Three bosons on a ring with a lattice of two wells

Three bosons (ħ = m = 1) move in the continuum on a ring of circumference 10, with −5 ≤ x ≤ 5, in the potential v(x) = −0.2 cos(πx/2.5). They have the Rydberg-dressed repulsion w(r) = 0.5/[1 + (r/2)⁶] along the chord r = (10/π)|sin(πΔx/10)|. E is the lowest level without flux. What does a flux Φ of half a quantum do?

Bounds, including those on w and one-particle levels, are rounded outwards (lower ones down, upper ones up). Gaps come from the printed numbers.

The lowest one-particle levels are:
Φ | orbital | free wavenumber | energy to first order in v | certified at least
0 | 1 | 0 | 0 + 0 | −0.025
0 | 2, 3 | ±(1/5)π | 0.197 + 0 ± 0.100 | 0.091, 0.290
0 | 4, 5 | ±(2/5)π | 0.790 + 0 ± 0 | 0.785, 0.809
½ | 1, 2 | ±(1/10)π | 0.049 + 0 ± 0 | 0.017, 0.017
Dropping w gives E ≥ −3 × 0.025 = −0.075, and w ≥ w(10/π) ≥ 0.028 for each of three pairs raises that to 0.009.

A preliminary trial state gives E ≤ 0.5. Bazley's inequality w ≥ P[P(w + c)⁻¹P]⁻¹P − c holds for any projection P and shift c > 0. If P keeps the orbital products with energy under the cutoff 0.5 + 3c, all others stay at or above 0.5, and a finite matrix gives the bound. Projected singly, the pairs in the orbitals (1,1,1), even or odd under exchange, would trade means for harmonic means:
pair | number | ⟨w⟩ | 1/⟨1/(w + 0.2)⟩ − 0.2
(1,1) even | 3 | 0.240 | 0.157
First order is about −0.075 + 3 × 0.240 ≈ 0.645. The cutoff 1.1 keeps 18 states and gives 0.482. The best trial state's main configurations in the first eight orbitals have these uncertified weights.
orbitals | energy | in that matrix's lowest state | in the best trial state
(1,1,1) | −3 × 0.025 = −0.075 | 0.8160 | 0.8186
(1,2,2) | −0.025 + 2 × 0.091 = 0.157 | 0.1464 | 0.1417
(1,3,3) | −0.025 + 2 × 0.290 = 0.555 | 0.0322 | 0.0302
(2,2,5) | 2 × 0.091 + 0.809 = 0.991 | 0.0054 | 0.0044
(2,3,4) | 0.091 + 0.290 + 0.785 = 1.166 | left out | 0.0039
(3,3,5) | 2 × 0.290 + 0.809 = 1.389 | left out | 0.0007
all others | – | under 0.0005 | 0.0005

Rayleigh–Ritz gives upper bounds, and gaps are relative to w's effect, 0.567.
c | cutoff | states | lower | upper | gap | time
0.2 | 1.1 | 18 | 0.482 | 0.499 | 3.0% | 30 ms
0.7 | 2.6 | 51 | 0.4901 | 0.4925 | 0.42% | 40 ms
2 | 6.5 | 164 | 0.491844 | 0.491883 | 0.0069% | 50 ms
5 | 15.5 | 581 | 0.4918713 | 0.4918738 | 0.00044% | 0.14 s
So 0.4918713 ≤ E ≤ 0.4918738. The trial state has ⟨Σw⟩ ≈ 0.502 and largest natural occupations 2.628, 0.296, 0.066, 0.005.

The same method encloses the other state.
state | bound without w | main orbitals and weight | lower | upper | minus E
lowest level at Φ = ½ | 0.051 | degenerate | 0.6082086 | 0.6082114 | [0.1163348, 0.1163401]
The flux raises the ground state by between 0.1163348 and 0.1163401.

Other repulsions give:
w | ground state at Φ = 0 | at Φ = ½ | shift
0.05/[1 + (r/2)⁶] | [−0.00550, −0.00549] | [0.11362, 0.11364] | [0.11911, 0.11914]
0.125/[1 + (r/2)⁶] | [0.08792, 0.08793] | [0.20208, 0.20209] | [0.11415, 0.11417]
0.25/[1 + (r/2)⁶] | [0.23041, 0.23042] | [0.34291, 0.34292] | [0.11249, 0.11251]
0.75/[1 + (r/2)⁶] | [0.73505, 0.73506] | [0.85736, 0.85738] | [0.12230, 0.12233]